Two qubits with antisymmetric exchange, and one mode with transverse coupling

With Pauli matrices X, Y, Z and an untruncated oscillator a, in units of a's quantum,
H = 1.5(Z₁ + Z₂) − 0.25(X₁Z₂ − Z₁X₂) + a†a + 0.4(X₁ + X₂)(a + a†).
Bound the ground energy E from below, by sums of squares and by constraints on the ground state's moments.

Bounds are rounded outwards (lower ones down, upper ones up). Gaps and percentages come from the printed numbers.

H is real. A Ritz state with up to 8 quanta gives E ≤ −3.12908646, which is S ≈ 0.0877 below the uncoupled level at −3.0414. Dropping the square A†A with A = 0.4(X₁ + X₂) + a leaves −0.32 + 1.5(Z₁ + Z₂) − 0.32X₁X₂ − 0.25(X₁Z₂ − Z₁X₂), so E ≥ −3.3782, a gap of 2.8 S.

Any other squares A†A may be dropped too, if what remains acts on the qubits alone. Letting A combine a, a† and qubit operators of the same symmetry gives −3.1305, closing 99% of that gap. Further terms in A, the best pair first, with the runners-up in brackets:
X₁X₂a and X₁X₂a†: −3.129129, 99.98% closed (in their place, the pair with Z₁a would reach about −3.129193 and that with Z₂a −3.129193).

Pruned and rounded, such a certificate is H = R + Σ Qᵢⱼvᵢ†vⱼ, with Q positive semidefinite and given by its lower triangle:
v = (X₁, iY₁, X₂, iY₂, a, a†),
Q = [0.392; −0.377, 0.376; 0.391, −0.377, 0.392; −0.377, 0.375, −0.377, 0.376; 0.253, −0.153, 0.253, −0.153, 0.933; 0.147, −0.153, 0.147, −0.153, 0, 0.067].
Expanding reproduces H's terms with oscillators, here up to adjoints:
X₁a: 0.253 + 0.147 = 0.4
X₂a: 0.253 + 0.147 = 0.4
a†a: 0.933 + 0.067 = 1
iY₁a: 0.153 − 0.153 = 0
iY₂a: 0.153 − 0.153 = 0
What remains is R = −1.603 + 0.746(Z₁ + Z₂) − 0.782X₁X₂ − 0.25(X₁Z₂ − Z₁X₂) − 0.75Y₁Y₂, whose lowest eigenvalue gives E ≥ −3.138. This short version closes 96% of the first gap.

Allowing every A that is linear in the oscillator is the same as minimizing ⟨H⟩ over moments of degree 2 with all ⟨A†A⟩ ≥ 0, and gives −3.1290889. An eigenstate also has ⟨[H, O]⟩ = 0.
A ground state has ⟨O†[H, O]⟩ ≥ 0 as well, since O cannot lower its energy. One case limits the fourth moment:
O = a²: ⟨0.8(X₁a†²a + X₂a†²a) + 2a†²a²⟩ ≤ 0.

In the table O runs over the products whose commutator fits the degree, and ⟨Oᵢ†[H, Oⱼ]⟩ is a positive matrix. A row keeps the bound from a subset of its constraints if that came out higher.
constraints | moments | lower bound | gap/S | time
degree 2: squares | 51 | −3.1290889 | 2.8e-5 | 20 ms
and [H, O] | 51 | −3.12908742 | 1.1e-5 | 20 ms
and O†[H, O] | 51 | −3.12908742 | 1.1e-5 | 40 ms
degree 4: squares alone | 125 | −3.1290889 | 2.8e-5 | 30 ms
and O†[H, O] for O = a² | 125 | −3.12908683 | 4.2e-6 | 50 ms
and [H, O] | 125 | −3.12908664 | 2.1e-6 | 60 ms
and O†[H, O] | 125 | −3.12908647* | 1.1e-7 | 0.2 s
*Proved, but the solver was too inaccurate to tell whether these constraints give more.
Squares of degree 4 alone gain nothing, as their quartic terms cannot cancel. The solver's residuals are bounded with the ground state's ‖aᵏψ‖ ≤ 0.8ᵏ, which follows from taking those powers for O. Maximizing ⟨H⟩ under the last row's constraints gives E ≤ −3.1290864 with no trial state.

With ⟨H⟩ held below the Ritz bound, the sixth row encloses these moments of the equal mixture of ground states:
moment | first row's optimum (uncertified) | proved
⟨Z₁⟩ | −0.962 | [−0.9623, −0.9622]
⟨Z₂⟩ | −0.962 | [−0.9623, −0.9622]
⟨X₁Z₂⟩ | 0.160 | [0.1603, 0.1604]
⟨Z₁X₂⟩ | −0.160 | [−0.1604, −0.1603]
⟨X₁a⟩ | −0.122 | [−0.1222, −0.1221]
⟨X₂a⟩ | −0.122 | [−0.1222, −0.1221]
⟨a²⟩ | 0.098 | [0.0976, 0.0977]
⟨a†a⟩ | 0.033 | [0.0331, 0.0332]